Be₂⁷⁺ at a bond length of 5, lowest πu state: a lower bound from the local energy, built term by term

An electron moves around two fixed nuclei on the z axis: A, of charge 4, at z = −2.5, and B, of charge 4, at z = 2.5. Its distances are a from A and b from B. E is the lowest level with angular momentum 1 about the z axis. In atomic units, without the constant Coulomb energy between A and B,
  H = −∇²/2 + V, with V = −4/a − 4/b.
A large variational calculation gives E ≈ −2.80134 (computed), and the continuum for this symmetry starts at 0. The task is to prove a lower bound without a basis set.

Use the prolate spheroidal coordinates λ = (a + b)/5 and μ = (a − b)/5, and let p = λ² − μ², so that λ ≥ 1, −1 ≤ μ ≤ 1 and V = −16λ/(5p). The lowest state is unique and has no nodes beyond those that its symmetry forces, so it is χ times a function of λ and μ that is even in μ, where χ = x + iy. As ∇²χ = 0, ∇²(χf) = χΔf, where Δf = ∇²f + 2∇χ·∇f/χ. Then
  |∇λ|² = 4(λ² − 1)/(25p), |∇μ|² = 4(1 − μ²)/(25p), ∇λ·∇μ = 0, Δλ = 16λ/(25p), Δμ = −16μ/(25p).

The local energy of φ = χ exp(−S) is
  W = Hφ/φ = V + ΔS/2 − |∇S|²/2.
For any state ψ of this form, integration by parts gives ⟨ψ|H − W|ψ⟩ = ∫|∇ψ − ψ∇φ/φ|²/2 ≥ 0, so E ≥ inf W (Barta's inequality). Here S must be finite inside the region. It may have cusps, but no kink across a surface, which would add a delta function to W. W is concave in the coefficients of S, so optimizing them is a convex problem with one constraint for each configuration, and only a few constraints are active. Adding a multiple of f to S changes W at the rate Δf/2 − ∇S·∇f. It can raise the best bound by at most its coefficient times the sum of these rates, weighted by the active constraints' Lagrange multipliers. Limits are for ε → 0⁺. Where W diverges, the constraint is that its leading coefficient is not negative, and the rates are those of that coefficient. The rates use the printed coefficients. Multipliers and optimized values are only computed. The multipliers add up to 1, apart from those where W diverges, and negligible ones are left out. “Proved” means that W ≥ the bound, with its denominators cleared, was verified rigorously for all configurations by Bernstein subdivision. Proved bounds are rounded down, and the gaps and their percentages come from the bounds and E as printed.

Start with S = αλ, for which
  W = −2α²(λ² − 1)/(25p) + 8(α − 10)λ/(25p).
With α = 10, E ≥ −8 is proved, which leaves a gap of 5.2 to the computed E.
At the optimum, the active constraints are:
  (1) λ = 1.5, μ = 1 (on the axis, 1.3 from B): W = −0.08α² + 0.384α − 3.84, multiplier 1
  (2) λ = 1 + ε, μ = 1 (at B): εW → 4α/25 − 8/5, multiplier 7.6

Each new term comes from a scan of simple ones, with constants sized from the variational wave function. Every candidate in turn is added, with all the coefficients roughly optimized, and one is picked by how much of the gap it closes, with a penalty for a long Δf. The other candidates shown are sampled afterwards, favouring those that gain, but leaving out any that beat it or nearly tie. Pairs of the candidates shown are tried too, though some may be skipped. A pair is kept only if it looks clearly better than those tried that include the term picked and have no tiny coefficient. The search also tries dropping a term that it added earlier, or changing any constant in it. These tries are reported only when they are adopted.

Round 1. About 20 candidates are tried for a term βf, including these:
  f = ln(2 + μ²), Δf = (8(1 − 5μ²)/(2 + μ²) + 16(μ⁴ − μ²)/(2 + μ²)²)/(25p).
  f = ln(1 + λ), Δf = (16λ/(1 + λ) − 4(λ² − 1)/(1 + λ)²)/(25p).
  f = 1/λ², Δf = −8(3/λ⁴ + 1/λ²)/(25p).
Two more from the sample are left out, because their weighted sums of rates are unreliable.
With all the coefficients optimized again:
  f | rates at (1), (2) | weighted sum | best β | bound
  ln(2 + μ²) | −0.17, −0.11 | −1.0 | −7.4 | −2.88
  ln(1 + λ) | −0.50, 0.08 | 0.11 | no gain (meaning under about 1% of what is left to gain)
  1/λ² | 0.82, −0.32 | −1.6 | no gain
Keep ln(2 + μ²), so that S = αλ + β ln(2 + μ²).
With β = −7.4 and α = 5.3, E ≥ −2.886 is proved, which leaves a gap of 0.085.
At the optimum, the active constraint is:
  (1) λ = 1.205, μ = 0.81 (0.99 from B): multiplier 1

Round 2. About 20 candidates are tried for a term γf, including these:
  f = ln(4 + μ) + ln(4 − μ), Δf = (−16μ/(4 + μ) − 4(1 − μ²)/(4 + μ)² + 16μ/(4 − μ) − 4(1 − μ²)/(4 − μ)²)/(25p).
  f = ln(λ), Δf = 4(1/λ² + 3)/(25p).
  f = λμ², Δf = 8(λ − 3λμ²)/(25p).
  f = μ²/(3 + λ), Δf = (8(1 − 5μ²)/(3 + λ) − 16λμ²/(3 + λ)² + 8μ²(λ² − 1)/(3 + λ)³)/(25p).
  f = 1/λ².
  f = ln(0.2 + μ²), Δf = (8(1 − 5μ²)/(0.2 + μ²) + 16(μ⁴ − μ²)/(0.2 + μ²)²)/(25p).
With all the coefficients optimized again:
  f | rate at (1) | best γ | bound
  ln(4 + μ) + ln(4 − μ) | −0.0035 | −13 | −2.858
  ln(λ) | −0.029 | −0.45 | −2.871
  λμ² | 0.059 | 0.23 | −2.876
  μ²/(3 + λ) | 0.012 | 2.8 | −2.863
  1/λ² | 0.13 | 0.088 | −2.874
  ln(0.2 + μ²) | −0.069 | −0.76 | −2.831
Keep ln(0.2 + μ²), so that S = αλ + β ln(2 + μ²) + γ ln(0.2 + μ²).
With γ = −0.8, β = −5.26 and α = 5.25, E ≥ −2.832 is proved, which leaves a gap of 0.031.
At the optimum, the active constraints are:
  (1) λ = 1.209, μ = 0.69 (1.3 from B): multiplier 0.81
  (2) λ = 1.21, μ = 1 (on the axis, 0.53 from B): multiplier 0.19
Constraint (2) lies on μ = 1, where
  W = −2α²/25 − 8(2β + 5γ)/(75(λ² − 1)) + 8(α − 10)λ/(25(λ² − 1)).

Round 3. Try other constants in the term ln(2 + μ²), written as ln(k + μ²):
  k = 0.3: −2.9080
  k = 1: −2.8497
  k = 5: −2.8173
  k = 10: −2.8217
Keep k = 5, so that S = αλ + β ln(5 + μ²) + γ ln(0.2 + μ²).
With γ = −1.18, β = −8.68 and α = 5.23, E ≥ −2.8175 is proved, which leaves a gap of 0.016.
At the optimum, the active constraints are:
  (1) λ = 1.209, μ = 0.84 (0.92 from B): multiplier 0.77
  (2) λ = 1.2, μ = 0.4 (2.0 from B): multiplier 0.21
  (3) λ = 1.2, μ = 1 (on the axis, 0.50 from B): W = −2α²/25 + 48α/55 − 8β/33 − 40γ/33 − 96/11, multiplier 0.02

Round 4. About 17 candidates are tried for a term δf, including these:
  f = 1/λ².
  f = λμ².
  f = ln(λ).
  f = μ⁴, Δf = 16(3μ² − 7μ⁴)/(25p).
  f = ln(0.5 + λ), Δf = (16λ/(0.5 + λ) − 4(λ² − 1)/(0.5 + λ)²)/(25p).
The rates are left out, because not all their weighted sums are reliable.
With all the coefficients optimized again:
  f | best δ | bound
  1/λ² | 0.093 | −2.8063
  λμ² | no gain
  ln(λ) | −0.46 | −2.8033
  μ⁴ | no gain
  ln(0.5 + λ) | −0.96 | −2.8023
Keep ln(0.5 + λ), so that S = αλ + β ln(5 + μ²) + γ ln(0.2 + μ²) + δ ln(0.5 + λ).
With δ = −0.97, γ = −1.175, β = −8.654 and α = 5.8037, E ≥ −2.80234 is proved, which leaves a gap of 0.0010.
At the optimum, the active constraints are:
  (1) λ = 1.294, μ = 0.85 (1.1 from B): multiplier 0.6394
  (2) λ = 1.3, μ = 0.4 (2.3 from B): multiplier 0.25
  (3) λ = 1, μ = 0.85 (between A and B, 0.38 from B): multiplier 0.11
  (4) λ = 1.3, μ = 1 (on the axis, 0.75 from B): multiplier 0.0006
  (5) λ = 1 + ε, μ = 1 (at B): εW → 4α/25 − 4β/75 − 4γ/15 + 8δ/75 − 8/5, multiplier 0.0034
Constraint (3) lies on λ = 1, where
  W = 8(3α + 2δ − 30)/(75(1 − μ²)) − 16γμ²/(25(1 − μ²)(0.2 + μ²)) − 16βμ²/(25(1 − μ²)(5 + μ²)) + 4γ/(25(0.2 + μ²)) − 8γμ²/(25(0.2 + μ²)²) + 4β/(25(5 + μ²)) − 8βμ²/(25(5 + μ²)²) − 2(2γμ/(0.2 + μ²) + 2βμ/(5 + μ²))²/25.

Round 5. About 12 candidates are tried for a term ηf, including these:
  f = ln(1.3 + μ) + ln(1.3 − μ), Δf = (−16μ/(1.3 + μ) − 4(1 − μ²)/(1.3 + μ)² + 16μ/(1.3 − μ) − 4(1 − μ²)/(1.3 − μ)²)/(25p).
  f = λμ².
  f = ln(0.5 + λ + μ) + ln(0.5 + λ − μ), Δf = (16(λ − μ)/(0.5 + λ + μ) + 4(μ² − λ²)/(0.5 + λ + μ)² + 16(λ + μ)/(0.5 + λ − μ) + 4(μ² − λ²)/(0.5 + λ − μ)²)/(25p).
  f = 1/λ².
  f = μ⁴.
With all the coefficients optimized again:
  f | rates at (1), (2), (3), (4), (5) | weighted sum | best η | bound
  ln(1.3 + μ) + ln(1.3 − μ) | −0.0063, −0.21, −0.022, 1.3, 0.46 | −0.057 | −0.0014 | −2.80229
  λμ² | −0.20, 0.37, 0.62, −1.4, −0.16 | 0.031 | no gain
  ln(0.5 + λ + μ) + ln(0.5 + λ − μ) | −0.289, −0.252, 2.31, −0.106, 0.64 | 0.0084 | no gain
  1/λ² | 0.27, 0.17, −2.3, 0.39, −0.32 | −0.039 | −0.010 | −2.80197
  μ⁴ | 0.043, 0.15, 0.15, −1.9, −0.64 | 0.078 | 0.0016 | −2.80226
Keep 1/λ², so that S = αλ + β ln(5 + μ²) + γ ln(0.2 + μ²) + δ ln(0.5 + λ) + η/λ².
With η = −0.01, δ = −1.067, γ = −1.1749, β = −8.6532 and α = 5.84914, E ≥ −2.80199 is proved, which leaves a gap of 0.00065.

So far, S = 5.84914λ − 8.6532 ln(5 + μ²) − 1.1749 ln(0.2 + μ²) − 1.067 ln(0.5 + λ) − 0.01/λ²
gives E ≥ −2.80199. The gap is 0.013% of the first one, and 0.023% of the binding energy. Optimized, all the terms give −2.80197, and leaving out one that was added earlier would give:
  without ln(5 + μ²): −3.44
  without ln(0.2 + μ²): −2.920
  without ln(0.5 + λ): −2.8063

The search went further. Those steps are left out, as each gained little or was not proved, but they did lead to a better bound. The best one proved is E ≥ −2.80192, which leaves a gap of 0.00058, and comes from
  S = 5.84904λ − 8.695 ln(5 + μ²) − 1.1714 ln(0.2 + μ²) − 1.067 ln(0.5 + λ) − 0.01/λ² + 0.002μ⁴.